Stability against breakup of charges (+2, −1, +1, −2) of masses (∞, 10, 1.5, 1) in a plane

Four point charges move in a continuous plane, with H = Σ pᵢ²/2mᵢ + Σᵢ<ⱼ qᵢqⱼ/rᵢⱼ and ħ = 1. Particles 1 to 4 have charges +2, −1, +1, −2 and masses ∞, 10, 1.5, 1. E is the bottom of the spectrum. Labels such as 12 name groups of particles. Is there a bound state, and by how much?

All bounds are rounded outwards (lower ones down, upper ones up), with T and the required −V rounded up. Percentages come from the printed numbers and, except the first trial function's, are rounded down.

By the HVZ theorem the continuum starts at the lowest breakup into two fragments. A trial energy proves binding only against lower bounds on those. A fragment with no attraction counts as 0, and a pair with attraction −g/r and ν = 1/mᵢ + 1/mⱼ has −2g²/ν. Triples are bounded below by a verified local energy (Barta) or by their pairs. Upper bounds come from Gaussians or from their own breakups. Rounded outwards:
12: g = 2, ν = 0.1, energy −80
14: g = 4, ν = 1, energy −32
23: g = 1, ν = 23/30, energy [−2.609, −2.608]
34: g = 2, ν = 5/3, energy −4.8
123: [−80.122, −80.000], not shown to be below its pair 12
124: [−89.113, −88.814], at least 11% below its pair 12
134: [−32.094, −32.000], not shown to be below its pair 14
234: [−4.808, −4.800], not shown to be below its pair 34

The breakups are:
fragments | their charges | energy
124 + 3 | −1, +1 | [−89.113, −88.814]
12 + 34 | +1, −1 | −84.8
123 + 4 | +2, −2 | [−80.122, −80.000]
14 + 23 | 0, 0 | [−34.609, −34.608]
134 + 2 | +1, −1 | [−32.094, −32.000]
234 + 1 | −2, +2 | [−4.808, −4.800]
13 + 24 | +3, −3 | 0
The lowest is 124 + 3. If the lowest breakup has oppositely charged fragments, their 1/r tail binds them. So it's enough to get below the breakups whose fragments aren't oppositely charged, which lie at or above −34.609 (14 + 23). The fragments 124 + 3 already do, so the system is bound whatever a trial function gives.

A first trial function is exp(−Σ aᵢⱼrᵢⱼ²), with a₁₂ = 630, a₁₄ = 6.5, a₂₃ = 0.90, a₃₄ = 0.55 and the rest zero. Its kinetic energy is Σaν ≈ (630 × 0.1 + 6.5 × 1 + 0.90 × 23/30 + 0.55 × 5/3) ≈ 71.1. Each ⟨1/r⟩ is √(2π/Ω), where Ω is the pair's resistance in a network of conductances aᵢⱼ: Ω₁₂ = 0.001586, Ω₁₃ = 0.7113, Ω₁₄ = 0.1462, Ω₂₃ = 0.7109, Ω₂₄ = 0.1476, Ω₃₄ = 0.7465. The potential energy is −2 × 62.94 + 2 × 2.972 − 4 × 6.556 − 2.973 + 2 × 6.524 − 2 × 2.901 ≈ −141.9. The total, about −70.8, is 21% short of −89.113.

Sums of such Gaussians, with every aᵢⱼ locally optimized as a random search adds terms, under a growing cap on their widths, give in ball arithmetic the upper bounds U. Margins are relative, and rounded down.
Gaussians | U | margin below −89.113 | below −88.814 (no proof) | seconds
1 | −70.8 | −20.6% | −20.3% | 0.02
3 | −86.9 | −2.49% | −2.16% | 0.06
8 | −90.0 | 0.995% | 1.33% | 0.2
20 | −90.984 | 2.09% | 2.44% | 0.6
60 | −91.243 | 2.39% | 2.73% | 1.7
200 | −91.269 | 2.41% | 2.76% | 7.2

U first passes −89.113 with eight Gaussians. The system is bound, by at least 2.15. A separate splitting of H into triples gives E ≥ −92.32, so the binding energy is at most 3.51.

In the last trial state (⟨1/r⟩ is rounded so as to raise the energy, and ⟨r⟩ is uncertified):
pairs | qᵢqⱼ | ⟨1/r⟩ | ⟨r⟩ | ⟨r⟩ of the pair alone
12 | −2 | 79.285 | 0.0254 | 0.0250
13 | +2 | 3.4057 | 0.467 | –
14 | −4 | 8.8637 | 0.232 | 0.125
23 | −1 | 3.4357 | 0.468 | 0.383
24 | +2 | 8.2444 | 0.235 | –
34 | −2 | 4.1889 | 0.463 | 0.417
Its potential energy is thus V ≤ −182.53, and its kinetic energy is found to be T ≤ 786.59/m₂ + 2.5455/m₃ + 10.914/m₄. For other masses the same state, best dilated, gives E ≤ −V²/(4T). That proves binding if it's below each breakup whose fragments don't have opposite charges, since a 1/r tail binds any that do. For example:
change | T | E ≤ | those breakups ≥ | verdict
m₂ × 0.5 | 169.93 | −49.01 | −34.31 (14 + 23) | bound
m₂ × 0.9 | 100.01 | −83.28 | −34.58 (14 + 23) | bound
m₂ × 1.1 | 84.120 | −99.01 | −34.64 (14 + 23) | bound
m₂ × 2 | 51.941 | −160.36 | −34.80 (14 + 23) | bound
m₃ × 0.5 | 92.967 | −89.59 | −33.40 (14 + 23) | bound
m₃ × 0.9 | 91.459 | −91.07 | −34.38 (14 + 23) | bound
m₃ × 1.1 | 91.116 | −91.41 | −34.84 (14 + 23) | bound
m₃ × 2 | 90.422 | −92.11 | −36.62 (14 + 23) | bound
m₄ × 0.5 | 102.19 | −81.50 | −18.61 (14 + 23) | bound
m₄ × 0.9 | 92.483 | −90.06 | −31.41 (14 + 23) | bound
m₄ × 1.1 | 90.278 | −92.26 | −37.81 (14 + 23) | bound
m₄ × 2 | 85.813 | −97.06 | −66.61 (14 + 23) | bound
At the original masses it's enough that −V ≥ 180.38 > √(4 × 91.270 × 89.113). The repulsions add up to at most 23.31 and can only raise thresholds, so they could all be 9.2% stronger.